Weighted clusters for the SU(4) Heisenberg model on the plaquette square lattice, J = (1, 0.2)

SU(4) spins, each with four colours, sit on the infinite plaquette square lattice. Its 2D cell has four sites (A1 to A4), and A2(0,−1) is A2 shifted by (0,−1) cells. Each cell's eight bonds form two symmetry classes:
class 1, J₁ = 1: A1–A2, A1–A4, A2–A3, A3–A4 (making squares)
class 2, J₂ = 0.2: A1–A2(0,−1), A1–A4(−1,0), A2–A3(−1,0), A3–A4(0,1) (making squares)
H = Σ J Pᵢⱼ counts each bond once. Pᵢⱼ swaps two sites' colours. Bound the ground-state energy per site, e.

Bounds are rounded outwards (lower ones down, upper ones up), and a tiny safety margin can shift even round values. Gaps and percentages come from the printed numbers.

Let p₁, p₂ be the means of ⟨P⟩ over each class. Then e = p₁ + 0.2 p₂. The contents of Young diagrams with at most four rows show p₁ ≥ −1 on a bond and 2p₁ + 2p₂ ≥ −3 on a four-arm star (A1, A2, A4, A2(0,−1), A4(−1,0)). Multiplying by 0.8 and 0.1 and summing gives e ≥ −1.1000.

Any state bounds e from above. These repeat a unit along the given cell vectors, perhaps with commuting or disjoint gates on top, so that interval arithmetic can evaluate them on the infinite lattice.
optimized unit | repeated by | e ≤
four unentangled spins | (1,0) (0,1) | 10⁻⁶
one 8-site cluster | (1,1) (1,−1) | −0.9520
one 8-site cluster joined by four 2-site gates | (1,0) (0,2) | −0.9520

For Anderson's cluster bound, spread one cell's total couplings, 4 for p₁ and 0.8 for p₂, over the matching terms in a cluster, to make an operator W. Averaged over its symmetry copies, ⟨W⟩ = 4e in the ground state, so e ≥ λ/4 for its lowest eigenvalue λ. The weights can be tuned, and other terms added with weights that cancel over equivalent places, since neither changes that average. These are four of 28 clusters tried with tuned weights, each the best trade-off of bound and simplicity in its size range, except III, picked as a weaker contrast:
I, a class-1 bond with four of its six neighbours: A1, A2, A3(−1,0), A4(−1,0), A3, A4
II, a class-1 bond with its six neighbours: A1, A2, A3(−1,0), A4(−1,0), A3, A4, A1(0,1), A2(0,−1)
III, a class-2 bond with four of its six neighbours and two further sites: A1, A2(0,−1), A4(−1,0), A3(−1,−1), A4, A3(0,−1), A1(−1,0), A2(−1,−1)
IV, A1 with its four neighbours and five further sites: A1, A2, A4, A3, A2(0,−1), A4(−1,0), A3(−1,0), A3(0,−1), A1(1,0), A1(0,1)

The table has certified lower bounds on e, with the number of free weights in brackets. The gap is from a row's best bound to the best trial state's energy, relative to 1.2520, that state's depth below the infinite-temperature energy 0.3.
cluster | sites | bonds by class | equal weights | tuned weights | added pair terms | added three-site terms | gap | seconds
I | 6 | 5+2 | −0.9800 | −0.9741 (3) | none free | −0.9740 (5) | 1.8% | 0.3
II | 8 | 5+4 | −0.9688 | −0.9642 (4) | −0.9639 (7) | −0.9625 (16) | 0.84% | 1
III | 8 | 4+6 | −1.1240 | −1.1009 (2) | none free | −1.1009 (3) | 12% | 0.3
IV | 10 | 6+6 | −0.9669 | −0.9619 (4) | −0.9610 (14) | not run | 0.72% | 6
On IV, tuned weights close 34% of the gap from −0.9669 and added pair terms 6.0%. The 6 sites of I beat the 8 of III by 0.1269.

Number the sites of II from 1 to 8. Each row's terms share its weight evenly.
for | terms | equal weight | mean in a ground state of that W | tuned weight
p₁ | 1–2 | 0.8 | −0.960 | 1.8
p₁ | 1–6, 2–5 | 1.6 | −0.980 | 1.9
p₁ | 3–4 | 0.8 | −0.991 | 0.2
p₁ | 5–6 | 0.8 | −0.995 | 0.1
p₂ | 1–4, 2–3 | 0.4 | 0.100 | 0.4
p₂ | 1–8, 2–7 | 0.4 | 0.021 | 0.4
Equal weights let p₁ be −0.995 on 5–6 but −0.960 on the equivalent 1–2. Tuning gives these two terms the weights 0.10 and 1.8, and both means become −0.985 in a mixture of the tuned W's lowest states. For the Young diagrams [4,2,1,1], [3,3,1,1], [3,2,2,1], [2,2,2,2], [5,1,1,1], W's lowest levels are −3.8567, −3.8567, −3.8507, −3.8418, −3.4705, and no other sector goes below the least of them. With these rounded weights, interval Cholesky factorization proves W ≥ −3.8568, so e ≥ −0.9642.

The best lower bound is the table's entry for IV with added pair terms, whose certificate isn't printed. So −0.9610 ≤ e ≤ −0.9520, which is 0.9520 to 0.9610 below the unentangled state's 0. Diagonalizing 8 sites with periods (1,1) (1,−1) gives an uncertified −0.9547.
uncertified mean | optimum of cluster IV | best trial state | difference × coefficient in e
p₁ | −0.9884 | −0.9979 | −0.0095
p₂ | 0.1375 | 0.2295 | 0.0184
The last column adds up to 0.0089, which differs from cluster IV's gap of 0.0090 owing to rounding.

Retuning cluster II, without added terms, at other values of J₂ gives these bounds, beside its uncertified means:
J₂ | e ≥ | p₁ | p₂
−0.4 | −1.1509 | −0.95 | 0.51
−0.2 | −1.0629 | −0.99 | 0.38
0 | −1.0001 | −1.00 | 0.25
0.4 | −0.9610 | −0.92 | −0.10
0.6 | −1.0267 | −0.67 | −0.59
1 | −1.3295 | −0.53 | −0.80
Used as a trial state at another J₂, the original ground state has energy e + (p₂)(J₂ − 0.2), which can't be below that row's bound. Since e ≤ −0.9520, J₂ = 0.4 gives p₂ ≥ (−0.9610 + 0.9520)/0.2 ≥ −0.045 and J₂ = 0 gives p₂ ≤ (−1.0001 + 0.9520)/(−0.2) ≤ 0.241.